Sturm sequences for a spin-1 condensate of eleven atoms

Three boson modes hold 11 atoms with n₊ = n₋, and H = Un₀n₊ + δn₊ + g(a₊†a₋†a₀² + h.c.). Enclose the two lowest levels E₀ and E₁ for
  (a) U = 1, δ = 1, g = 1
  (b) U = −2, δ = −3, g = 1
  (c) U = −1, δ = 2, g = 2
  (d) U = 3, δ = −6, g = 1

Bounds are rounded outwards (lower ones down, upper ones up), and square roots are rounded up. Percentages come from the rounded numbers as printed, and are rounded up.

(a) In the states with n₊ = k, for k = 0 to 5, H is tridiagonal, and the squared element from k to k + 1 is cₖ = g²(k + 1)²(11 − 2k)(10 − 2k). The diagonal is d = (0, 10, 16, 18, 16, 10), and c = (110, 288, 378, 320, 150). With √c ≤ (10.5, 17, 19.5, 17.9, 12.3), Gershgorin gives E₀ ≥ −20.5. Gaussian elimination writes H − E as a sum of squares, weighted by the pivots q₀ = d₀ − E and qₖ₊₁ = dₖ₊₁ − E − cₖ/qₖ. By Sylvester's law of inertia, as many are negative as there are levels below E. They are exact fractions, shown rounded:
E | pivots (rounded) | levels below E
−16.2 | 16.20, 19.41, 17.36, 12.43, 6.45, 2.95 | 0
−16.1 | 16.10, 19.27, 17.15, 12.06, 5.57, −0.82 | 1
−6.5 | 6.50, −0.42, 703.23, 23.96, 9.15, 0.10 | 1
−6.4 | 6.40, −0.79, 388.11, 23.43, 8.74, −0.76 | 2
So −16.2 < E₀ < −16.1 and −6.5 < E₁ < −6.4. E₁ − E₀ is 9.7 to within 1.1%.

(b) The diagonal is d = (0, −21, −34, −39, −36, −25), and c = (110, 288, 378, 320, 150). With √c ≤ (10.5, 17, 19.5, 17.9, 12.3), Gershgorin gives E₀ ≥ −76.4.
E | pivots (rounded) | levels below E
−66.1 | 66.10, 43.44, 25.47, 12.26, 4.00, 3.56 | 0
−66 | 66.00, 43.33, 25.35, 12.09, 3.53, −1.44 | 1
−45.2 | 45.20, 21.77, −2.03, 192.28, 7.54, 0.29 | 1
−45.1 | 45.10, 21.66, −2.20, 178.25, 7.30, −0.43 | 2
So −66.1 < E₀ < −66 and −45.2 < E₁ < −45.1. E₁ − E₀ is 20.9 to within 0.5%.

(c) The diagonal is d = (0, −7, −10, −9, −4, 5), and c = (440, 1152, 1512, 1280, 600). With √c ≤ (21, 34, 38.9, 35.8, 24.5), Gershgorin gives E₀ ≥ −83.7.
E | pivots (rounded) | levels below E
−70 | 70.00, 56.71, 39.69, 22.90, 10.11, 15.66 | 0
−69 | 69.00, 55.62, 38.29, 20.51, 2.59, −157.24 | 1
−37 | 37.00, 18.11, −36.62, 69.29, 14.53, 0.70 | 1
−36 | 36.00, 16.78, −42.66, 62.44, 11.50, −11.17 | 2
So −70 < E₀ < −69 and −37 < E₁ < −36. E₁ − E₀ is 33 to within 3.1%.

(d) The diagonal is d = (0, 21, 30, 27, 12, −15), and c = (110, 288, 378, 320, 150). With √c ≤ (10.5, 17, 19.5, 17.9, 12.3), Gershgorin gives E₀ ≥ −27.3.
E | pivots (rounded) | levels below E
−21.1 | 21.10, 36.89, 43.29, 39.37, 24.97, 0.09 | 0
−21 | 21.00, 36.76, 43.17, 39.24, 24.85, −0.04 | 1
−7.2 | 7.20, 12.92, 14.91, 8.85, −16.95, 1.05 | 1
−7.1 | 7.10, 12.61, 14.26, 7.58, −23.09, −1.40 | 2
So −21.1 < E₀ < −21 and −7.2 < E₁ < −7.1. E₁ − E₀ is 13.9 to within 0.8%.